Casimir bounds for Cr₁₄ as a 14-site fragment of the triangular lattice

All 14 sites are Cr³⁺ (s = 3/2). H = Σ J Sᵢ·Sⱼ over 27 bonds (model values, cm⁻¹):
J = 8 on 4–5, 5–6, 5–7, 5–8, 7–8, 7–10, 8–10, 9–10, 10–11
J = 4 on 1–2, 1–3, 2–3, 2–4, 2–5, 3–5, 3–6, 4–7, 6–8, 7–9, 8–11, 9–12, 10–12, 10–13, 11–13, 12–13, 12–14, 13–14
Bound E₀, the lowest of its 2.7×10⁸ energies, by splitting H into solvable pieces.

Bounds are rounded outwards (lower ones down, upper ones up). Gaps, the slack and its shares come from the printed numbers.

If H is a sum of pieces, E₀ is at least the sum of their lowest eigenvalues. S(A) sums the spins on the sites A, so S(A)² = Σ s(s+1) + 2Σ Sᵢ·Sⱼ. Two such spins of sizes a and b, coupled to c (written a ⊗ b → c), have S(A)·S(B) = [c(c+1) − a(a+1) − b(b+1)]/2. Images are under the 4 symmetries generated by (2 3)(4 6)(7 8)(9 11)(12 13) and (1 14)(2 12)(3 13)(4 9)(5 10)(6 11).

Minimizing each bond, E₀ ≥ −18×4×(3/2)×(3/2 + 1) − 9×8×(3/2)×(3/2 + 1) = −540. That would need S₅·S(2,3,4,6,7,8) = −6×3.75 = −22.5, below its minimum −15.

A star is a site with some of its neighbours. A linear program shares the couplings among stars:
  4 S₅·S(2,4,6,7,8) ≥ −4×(3/2)×(15/2 + 1) = −51; likewise S₅·S(3,4,6,7,8), S₁₀·S(7,8,9,11,12) and S₁₀·S(7,8,9,11,13)
  2 S₂·S(1,3,4) ≥ −2×(3/2)×(9/2 + 1) = −16.5; likewise S₃·S(1,2,6), S₁₂·S(9,13,14) and S₁₃·S(11,12,14)
  4 S₇·S(4,8,9) ≥ −4×(3/2)×(9/2 + 1) = −33; likewise S₈·S(6,7,11)
  2 S₂·S(1,4) ≥ −2×(3/2)×(3 + 1) = −12; likewise S₃·S(1,6), S₁₂·S(9,14) and S₁₃·S(11,14)
Pairs in several pieces get their full J: 2×2 = 4 on 1–2, 2–3, 2–4; 2×4 = 8 on 4–5, 5–7, 7–8 (and pairs equivalent by symmetry). So E₀ ≥ −4×51 − 4×16.5 − 2×33 − 4×12 = −384. No weights do better: ⟨Sᵢ·Sⱼ⟩ = −3 on 1–2, 2–4, 4–5; −2.25 on 2–3, 2–5, 4–7, 5–7; −3.75 on 7–8 (and images) obeys all such inequalities at this energy. But it makes S(1,2,3)² = 11.25 + 2×(−2×3 − 2.25) = −5.25, below its minimum 0.75.

Adding triangles:
  2 S(1,2,3)² ≥ 2×(1/2)×(3/2) = 1.5; likewise S(12,13,14)²
  2 S(2,4,5)² ≥ 2×(1/2)×(3/2) = 1.5; likewise S(3,5,6)², S(9,10,12)² and S(10,11,13)²
  2 S(4,5,7)² ≥ 2×(1/2)×(3/2) = 1.5; likewise S(5,6,8)², S(7,9,10)² and S(8,10,11)²
  2 S(5,7,8)² ≥ 2×(1/2)×(3/2) = 1.5; likewise S(7,8,10)²
Pairs in several pieces get their full J: 2×4 = 8 on 4–5, 5–7, 7–8 (and pairs equivalent by symmetry). Subtract the squares' s(s+1) terms, 72×3.75 = 270. So E₀ ≥ 2×1.5 + 4×1.5 + 4×1.5 + 2×1.5 − 270 = −252. Bicliques such as S(1,5)·S(2,3) gain nothing.

S(A)², S(B)² and S(A)·S(B) commute, so mixed pieces are solvable too, bonded or not:
  4 S(2,7)·S(4,5) + 4 S(4,5)² is least at 3 ⊗ 2 → 1: 4×(−8) + 4×6 = −8 [4 images]
  4 S(5,10)·S(7,8) + 4 S(7,8)² is least at 3 ⊗ 2 → 1: 4×(−8) + 4×6 = −8
  2 S(1,2,3)² ≥ 2×(1/2)×(3/2) = 1.5; likewise S(12,13,14)²
Pairs in several pieces get their full J: 2×4 = 8 on 5–7 (and pairs equivalent by symmetry). Subtract the squares' s(s+1) terms, 52×3.75 = 195. So E₀ ≥ −4×8 − 8 + 2×1.5 − 195 = −232.

Any state's mean energy bounds E₀ from above. A collinear state with 2, 5, 10, 12 down frustrates 1–3, 2–5, 3–6, 4–7, 6–8, 7–8, 7–9, 8–11, 10–12, 11–13, 13–14 and gives −8×18 − 8×9 + 10×9 + 18 = −108. In a coupled state Sᵢ acts as gᵢS(A) (projection theorem), with g = 1 at first. Joining A to B adds the energy K times the product S(A)·S(B), where K = Σ J gᵢgⱼ over the bonds between them:
  Align S(1,5,10,14) to 6: g = 1/4.
  Align S(2,6,7,11,12) to 15/2: g = 1/5.
  Align S(3,4,8,9,13) to 15/2: g = 1/5.
  S(2,6,7,11,12) with S(3,4,8,9,13), 15/2 ⊗ 15/2 → 7: product (56 − 63.75 − 63.75)/2 = −35.75, K = 10×4×(1/5)×(1/5) + 8×(1/5)×(1/5) = 1.92, energy −68.64; g scales by 1/2 and 1/2.
  S(1,5,10,14) with S(2,3,4,6,7,8,9,11,12,13), 6 ⊗ 7 → 1: product (2 − 42 − 56)/2 = −48, K = 8×4×(1/10)×(1/4) + 8×8×(1/10)×(1/4) = 2.4, energy −115.2.
So E₀ ≤ −68.64 − 115.2 = −183.84, with S = 1.

method | certified E₀ | relative gap to −202.52
27 bonds | ≥ −540.00 | 167%
+ 228 stars | ≥ −384.00 | 90%
+ 14 triangles | ≥ −252.00 | 24%
+ 15 bicliques | ≥ −252.00 | 24%
7 pieces as above | ≥ −232.00 | 15%
SDP, ⟨O†O⟩ ≥ 0 for O linear in the spins (29 moments, <0.1 s) | ≥ −270.01 | 33%
SDP, O quadratic (1137 moments, 2 s) | ≥ −209.34 | 3.4%
collinear | ≤ −108.00 | 47%
coupled | ≤ −183.84 | 9.2%
matrix-product state (80 multiplets kept, S = 1, 4 s) | ≤ −202.52 | 0

Uncertified ⟨Sᵢ·Sⱼ⟩, averaged over images, in the matrix-product state (coupled state in brackets): −1.61 (−1.20) on 1–2, −1.49 (−1.43) on 2–3, −1.71 (−1.43) on 2–4, −0.83 (−1.20) on 2–5, −1.61 (−1.20) on 4–5, −1.37 (−1.43) on 4–7, −1.14 (−1.20) on 5–7, −1.77 (−1.43) on 7–8. The last split's slack, −202.52 + 232 = 29.48, divides among its pieces by how far their means in that state (from unrounded correlations) exceed their minima:
piece | mean | minimum | share with images
4 S(2,7)·S(4,5) + 4 S(4,5)² | −3.1 | −8 | 66%
4 S(5,10)·S(7,8) + 4 S(7,8)² | −2.4 | −8 | 19%
2 S(1,2,3)² | 3.65 | 1.5 | 15%